Do 4pσ and 5gσ cross in PO²²⁺?

An electron in ℝ³ has H = −½Δ − 15/r_A − 8/r_B in atomic units, with A and B fixed R apart. In ξ = (r_A+r_B)/R and η = (r_B−r_A)/R, the level 4pσ has axial angular momentum m = 0, 2 nodes in ξ and one node in η, and 5gσ has m = 0, no node in ξ and 4 nodes in η (the names are those of the united atom). Are their energies E(R) ever equal?

Bounds are rounded outwards (lower ones down, upper ones up). The column "apart by at least" and the percentage come from the printed bounds.

4pσ starts from charge 23's 4p as −529/32 − (529/4)R². 3sσ and 4pσ never cross, so at large R they end at −25/2 (n = 3 on A) and −225/32 (n = 4 on A), 4pσ with parabolic numbers n₁ = 2, n₂ = 1. There it is about −225/32 − 8/R + 16/(5R²).
5gσ starts from charge 23's 5g as −529/50 − 1.466R². 1sσ, 2pσ, 3dσ, 4fσ and 5gσ never cross, so at large R they end at −225/2 (n = 1 on A), −32 (n = 1 on B), −225/8 (n = 2 on A), −25/2 (n = 3 on A) and −8 (n = 2 on B), 5gσ with parabolic numbers n₁ = 0, n₂ = 1. There it is about −8 − 15/R − 45/(8R²).
These series put 4pσ lower at small R and 5gσ lower at large R.

With E = −2p²/R², 2r_Ar_B(H−E) is the sum of X = −∂(ξ²−1)∂ + p²(ξ²−1) − 23Rξ on ξ > 1 and Y = −∂(1−η²)∂ + p²(1−η²) − 7Rη on |η| < 1. 4pσ pairs X's third eigenvalue α with Y's second β, and 5gσ the lowest with the fifth. As α + β grows with p and vanishes at the level, a level is above a trial energy exactly when its α + β > 0 there. On Laguerre and Legendre series, X and Y are diagonal plus a sum of squares. Dropping the squares beyond a cut gives exact floors under α and β, and zeroing the coefficients beyond it gives ceilings.
At R = 0.8 and p = 2, 4pσ has α ≤ −7 and β ≤ 6, so α + β ≤ −1; 5gσ has α ≥ −21.4 and β ≥ 22.1, so α + β ≥ 0.7. So 4pσ < −2(2/0.8)² < 5gσ.
At R = 1.2 and p = 3, 4pσ has α ≥ −7 and β ≥ 8, so α + β ≥ 1; 5gσ has α ≤ −27 and β ≤ 25, so α + β ≤ −2. So 5gσ < −2(3/1.2)² < 4pσ.
Hence they cross between 0.8 and 1.2. At 1.2, cuts at N Laguerre and L Legendre terms give:
N | L | 5gσ | 4pσ | apart by at least | time
4 | 6 | [−16.8, −13.8] | [−12.0, −11.8] | 1.8 | 10 ms
4 | 8 | [−14.54, −14.41] | [−11.84, −11.81] | 2.57 | 10 ms

Bisecting [0.8, 1.2], with cuts that enclose each level to 1/30 of their difference before rounding:
R | 4pσ | 5gσ | lower | N, L (each the larger of the two levels')
1 | [−12.53, −12.52] | [−13.01, −12.99] | 5gσ | 5, 9
0.9 | [−12.97, −12.95] | [−12.38, −12.36] | 4pσ | 5, 8
0.95 | [−12.734, −12.731] | [−12.668, −12.666] | 4pσ | 5, 9
0.98 | [−12.61, −12.60] | [−12.87, −12.86] | 5gσ | 5, 9
0.96 | [−12.691, −12.689] | [−12.733, −12.731] | 5gσ | 5, 9
0.955 | [−12.711, −12.710] | [−12.699, −12.698] | 4pσ | 5, 10
0.958 | [−12.699, −12.697] | [−12.719, −12.718] | 5gσ | 5, 10
A crossing lies in [0.955, 0.958], a range of 0.31%. The product RE falls as R grows, by the virial theorem, so the energy there is between 0.958×(−12.698)/0.955 ≥ −12.738 and 0.955×(−12.71)/0.958 ≤ −12.670, using long cuts for 4pσ's floor at 0.958 and its ceiling at 0.955.

There, uncertified, 4pσ has kinetic energy 8.66, ⟨ξ⟩ = 1.99 and ⟨η⟩ = 0.08 in its eigenfunctions of X and Y, and 5gσ has 18.89, 1.65 and −0.08, so the slopes differ by 10.23/0.955 ≈ 11. Both have m = 0, yet the non-crossing rule fails, because α is a further conserved quantity: about −6.63 for 4pσ and −23.2 for 5gσ.

Since RE falls, on a stretch [x, y] the difference 4pσ − 5gσ is at least (y × 4pσ's floor at y − x × 5gσ's ceiling at x)/y:
on [1.75, 2.5], (1.75×16.2 − 2.5×9.8)/2.5 ≥ 1.54;
on [1.28, 1.75], (1.28×14.9 − 1.75×10.7)/1.75 ≥ 0.198;
on [1.2, 1.28], (1.2×14.4 − 1.28×11.6)/1.28 ≥ 1.90.
That excludes a crossing from 1.2 to 2.5.